Tangent bounds for a 2D quantum dot with 11 electrons (10 up, 1 down) at coupling 1/4

In the 2D continuum and in oscillator units, 11 electrons (10 up, 1 down) have H = Σ (pᵢ² + rᵢ²)/2 + Σ 1/(4rᵢⱼ), with 55 pairs. Bound the lowest energy E.

Final and intermediate bounds are rounded outwards (lower ones down, upper ones up), with their coefficients rounded in the safe direction. Gaps come from the printed bounds.

1. No repulsion. The shells hold 1, 2, 3, 4 up and 1 down, with 20 quanta in all, so E ≥ 20 + 11 = 31.

2. One tangent. 1/r is convex in r², so 1/r ≥ 3/(2d) − r²/(2d³) for any d > 0, which leaves a solvable oscillator. The sum of rᵢⱼ² is the particle number times the sum of squared distances from the centre of mass, so only the relative modes soften, to a frequency Ω. Here Ω² = 1 − 2.75/d³ and the constant is 20.625/d. Filling shells, the relative modes give at least 30Ω. At and near the optimized d:
d = 2.3: Ω = √(1 − 2.75/2.3³) ≥ 0.8797 and E ≥ 1 + 30·0.8797 + 20.625/2.3 ≥ 36.358
d = 2.56: Ω = √(1 − 2.75/2.56³) ≥ 0.9143 and E ≥ 1 + 30·0.9143 + 20.625/2.56 ≥ 36.485
d = 3.2: Ω = √(1 − 2.75/3.2³) ≥ 0.9571 and E ≥ 1 + 30·0.9571 + 20.625/3.2 ≥ 36.158

3. A tangent for each kind of pair. Take d = 2.1 for the ten ↑↓ pairs and 2.65 for the 45 ↑↑ pairs.
The ↑ and ↓ clouds oscillate against each other at √(1 − 2.75/2.1³) ≥ 0.8384.
Within ↑ there are at least 29 quanta with zero-point motion, at √(1 − 2.5/2.65³ − 0.25/2.1³) ≥ 0.9157.
E ≥ 1 + 0.8384 + 29·0.9157 + 3.75/2.1 + 16.875/2.65 ≥ 36.547.

4. A determinant. Fill the unit oscillator's orbitals, labelled by right and left circular quanta: (0,0) (1,0) (0,1) (2,0) (1,1) (0,2) (3,0) (2,1) (1,2) (0,3) for spin up; (0,0) for spin down. The pair distribution follows from the form factors ⟨a|e^(ik·r)|b⟩, quoted without e^(−x/2), where x = k²/2. Each mode contributes the Laguerre polynomial Lₙ(y) on the diagonal, and the squared modulus (m!/n!)y^(n−m)[Lₘ^(n−m)(y)]² between m < n quanta, with y = x/2.
The diagonal form factors sum to 11 − 10x + 5x²/2 − x³/6, whose square is 121 − 220x + 155x² − 161x³/3 + 115x⁴/12 − 5x⁵/6 + x⁶/36.
Exchange removes the sum of all squared moduli, 10 + 10x² − 5x³ + 25x⁴/12 − x⁵/3 + x⁶/36 (spin up) and 1 (spin down).
Halving the rest, Σ⟨e^(ik·rᵢⱼ)⟩ = (55 − 110x + 145x²/2 − 73x³/3 + 15x⁴/4 − x⁵/4)e^(−x). By Fourier transformation, xʲe^(−x) adds to ⟨rˢ⟩ the Gaussian's value times (−s/2)(1 − s/2)…(j − 1 − s/2).
In Σ⟨1/rᵢⱼ⟩ the powers of x count as 1, 1/2, 3/4, 15/8, … times √(π/2), which gives (55 − 55 + 435/8 − 365/8 + 1575/64 − 945/128)·√(π/2) ≤ 32.557.
No particle can lose a quantum, so the centre of mass is in its ground state, and the relative motion has the oscillator energy 20 + 10 = 30, half of it kinetic.

5. The upper bound. Stretching only the relative coordinates by t gives ⟨H⟩ ≤ 1 + 15/t² + 15t² + 8.1393/t. At t = 1.066, E ≤ 38.881.

Result: 36.547 ≤ E ≤ 38.881. Relative to the trial energy's rise above step 1, 7.881, the gaps are 30.4% (one tangent) and 29.6% (tangents by spin). The trial state's pairs have an rms distance of 1.066·√(11·30/55) ≈ 2.61 and a mean 1/r of 0.555, where step 2's tangent at d = 2.56 credits them with 0.383.

The single tangent and the same determinant at other couplings, with gaps relative to the upper bound's rise above 31:
Coupling 0.05: 32.1172 ≤ 1 + 30·√(1 − 0.55/2.5³) + 4.125/2.5 ≤ E ≤ 1 + 15(1.013² + 1/1.013²) + 1.62785/1.013 ≤ 32.6170, a gap of 30.9%
Coupling 0.15: 34.3218 ≤ 1 + 30·√(1 − 1.65/2.5³) + 12.375/2.5 ≤ E ≤ 1 + 15(1.04² + 1/1.04²) + 4.88355/1.04 ≤ 35.7881, a gap of 30.6%
Coupling 0.375: 39.143 ≤ 1 + 30·√(1 − 4.125/2.6³) + 30.9375/2.6 ≤ E ≤ 1 + 15(1.1² + 1/1.1²) + 12.208875/1.1 ≤ 42.646, a gap of 30.1%
Coupling 0.625: 44.297 ≤ 1 + 30·√(1 − 6.875/2.7³) + 51.5625/2.7 ≤ E ≤ 1 + 15(1.16² + 1/1.16²) + 20.348125/1.16 ≤ 49.873, a gap of 29.5%
Coupling 1.25: 56.402 ≤ 1 + 30·√(1 − 13.75/2.96³) + 103.125/2.96 ≤ E ≤ 1 + 15(1.3² + 1/1.3²) + 40.69625/1.3 ≤ 66.531, a gap of 28.5%